Counting the bound states of the well e^(−r)/r^(3/2)

In the continuum in three dimensions, H = −∇² + V(r) (ħ = 1, mass ½), with V(r) = −80e^(−r)/r^(3/2). For E = 0, −400 and −6000, limit the number N(ℓ) of levels below E with angular momentum ℓ, and the total Σ(2ℓ + 1)N(ℓ).

Limits and their constants are rounded outwards to the digits shown (lower ones down, upper ones up), before being turned into whole counts; bounds on q may have an extra margin. The tables' limits and the percentages come from the printed numbers.

In t = ln r, N(ℓ) counts the levels of −d²/dt² − q below −λ², where λ = ℓ + ½ and q = r²(E − V). At E = 0, q = 80√r e^(−r), which peaks at r ≈ 0.50. As q ≤ 34.32 ≤ 6.5², only ℓ ≤ 5 can count (Hardy). Each nodal interval needs its own share of ∫q₊^p dt, where q₊ = max(q, 0) (Bargmann for p = 1, otherwise Glaser–Martin–Grosse–Thirring):
∫q₊ dt = 80√π ≈ 141.80, times 1/2, gives N ≤ 70.90/λ
∫q₊² dt = 3200, times 3/16, gives N ≤ 600.0/λ³
∫q₊⁴ dt = 2560000, times 945/8192, gives N ≤ 295400/λ⁷
∫√q₊ dt ≈ 38.564, times 2/π, gives N ≤ 24.56, as V is monotonic (Calogero–Cohn)
Solvable wells in t, with y ∝ r^b, give both limits. Morse's c + A(2y − y²) has ⌈(√A − √(λ² − c))/|b| − ½⌉ levels. Pöschl and Teller's c + Ay/(1 + y)² has ⌈(√(A + b²/4) − 2√(λ² − c))/b − ½⌉ levels. A negative count means none. Interval arithmetic proves:
(a) Aimed at ℓ = 4, y = √(r/0.54) allows q ≥ −1.21 + 35(2y − y²), so N ≥ ⌈11.332 − 2√(λ² + 1.21)⌉.
(b) Aimed at ℓ = 0, y = √(r/0.59) allows q ≥ −0.06 + 32(2y − y²), so N ≥ ⌈10.813 − 2√(λ² + 0.06)⌉.
(c) Aimed at ℓ = 4, y = (r/0.44)^(5/4) allows q ≤ 12.17 + 92y/(1 + y)², so N ≤ ⌈7.190 − 8√(λ² − 12.17)/5⌉ for λ² > 12.17.
(d) Aimed at ℓ = 0, y = (r/0.22)^(3/4) allows q ≤ 0.24 + 184y/(1 + y)², so N ≤ ⌈17.594 − 8√(λ² − 0.24)/3⌉.
The table has the three integral limits that depend on λ, which are to be rounded down, and the lettered ones, which are to be rounded up. Then come the range that all the limits prove, Calogero and Cohn's included, and the true N from a validated node count.
ℓ | p=1 | p=2 | p=4 | (a) | (b) | (c) | (d) | proved | N
0 | 141.8 | 4800 | 37900000 | 8.91 | 9.69 | none | 17.33 | 10–18 | 11
1 | 47.3 | 178 | 17300 | 7.61 | 7.77 | none | 13.82 | 8–14 | 9
2 | 28.4 | 38.4 | 484 | 5.86 | 5.78 | none | 11.06 | 6–12 | 7
3 | 20.3 | 13.995 | 45.92 | 3.99 | 3.79 | 6.74 | 8.36 | 4–7 | 5
4 | 15.8 | 6.59 | 7.91 | 2.06 | 1.79 | 2.65 | 5.67 | 3 | 3
5 | 12.9 | 3.61 | 1.95 | 0.11 | −0.20 | 0.39 | 2.99 | 1 | 1
The total, 146, is bracketed by 10 + 24 + 30 + 28 + 27 + 11 = 130 and 18 + 42 + 60 + 49 + 27 + 11 = 207. For ℓ ≤ 5, Bargmann alone allows 829, and all the integrals 372. Numerically, as λ rises from ½, N drops at λ ≈ 0.85, 1.30, 1.76, 2.23, 2.70, 3.17, 3.65, 4.14, 4.62, 5.12 and 5.61. These have Σλ ≈ 35.15 and Σλ³ ≈ 599.9, which are 50% and 99.98% of their Lieb–Thirring limits, 70.90 and 600.0.

At E = −400, q = 80√r e^(−r) − 400r², which peaks at r ≈ 0.11 and vanishes at 0.283. As q ≤ 18.94 ≤ 4.5², only ℓ ≤ 3 can count. The integrals are about 61.707, 746.91, 178750 and 23.489, so N ≤ 30.86/λ, 140.1/λ³, 20620/λ⁷ and 14.96.
(a) Aimed at ℓ = 0, y = r/0.11 allows q ≥ −0.08 + 19(2y − y²), so N ≥ ⌈3.858 − √(λ² + 0.08)⌉.
(b) Aimed at ℓ = 2, y = (r/0.11)^(3/4) allows q ≤ 2.8 + 17(2y − y²), so N ≤ ⌈4.998 − 4√(λ² − 2.8)/3⌉ for λ² > 2.8.
(c) Aimed at ℓ = 0, y = √(r/0.11) allows q ≤ 0.04 + 19(2y − y²), so N ≤ ⌈8.218 − 2√(λ² − 0.04)⌉.
ℓ | p=1 | p=2 | p=4 | (a) | (b) | (c) | proved | N
0 | 61.8 | 1130 | 2640000 | 3.28 | none | 7.31 | 4–8 | 6
1 | 20.6 | 41.6 | 1210 | 2.33 | none | 5.25 | 3–6 | 5
2 | 12.4 | 8.97 | 33.8 | 1.34 | 2.53 | 3.24 | 2–3 | 3
3 | 8.82 | 3.27 | 3.21 | 0.34 | 0.90 | 1.23 | 1 | 1
The total, 43, is bracketed by 4 + 9 + 10 + 7 = 30 and 8 + 18 + 15 + 7 = 48.

At E = −6000, q = 80√r e^(−r) − 6000r², which peaks at r ≈ 0.021 and vanishes at 0.0542. As q ≤ 8.71 ≤ 3.5², only ℓ ≤ 2 can count. The integrals are about 27.774, 153.74, 7752.6 and 15.691, so N ≤ 13.89/λ, 28.83/λ³, 894.4/λ⁷ and 9.99.
(a) Aimed at ℓ = 0, y = r/0.021 allows q ≥ 8.7(2y − y²), so N ≥ ⌈2.449 − λ⌉.
(b) Aimed at ℓ = 2, y = (r/0.021)^(3/4) allows q ≤ 1.26 + 7.5(2y − y²), so N ≤ ⌈3.152 − 4√(λ² − 1.26)/3⌉ for λ² > 1.26.
(c) Aimed at ℓ = 0, y = (r/0.02)^(2/3) allows q ≤ 0.17 + 11(2y − y²), so N ≤ ⌈4.475 − 3√(λ² − 0.17)/2⌉.
ℓ | p=1 | p=2 | p=4 | (a) | (b) | (c) | proved | N
0 | 27.8 | 231 | 115000 | 1.94 | none | 4.06 | 2–5 | 4
1 | 9.26 | 8.55 | 52.4 | 0.94 | 1.83 | 2.32 | 1–2 | 2
2 | 5.56 | 1.85 | 1.47 | −0.06 | 0.18 | 0.78 | 0–1 | 1
The total, 15, is bracketed by 2 + 3 = 5 and 5 + 6 + 5 = 16.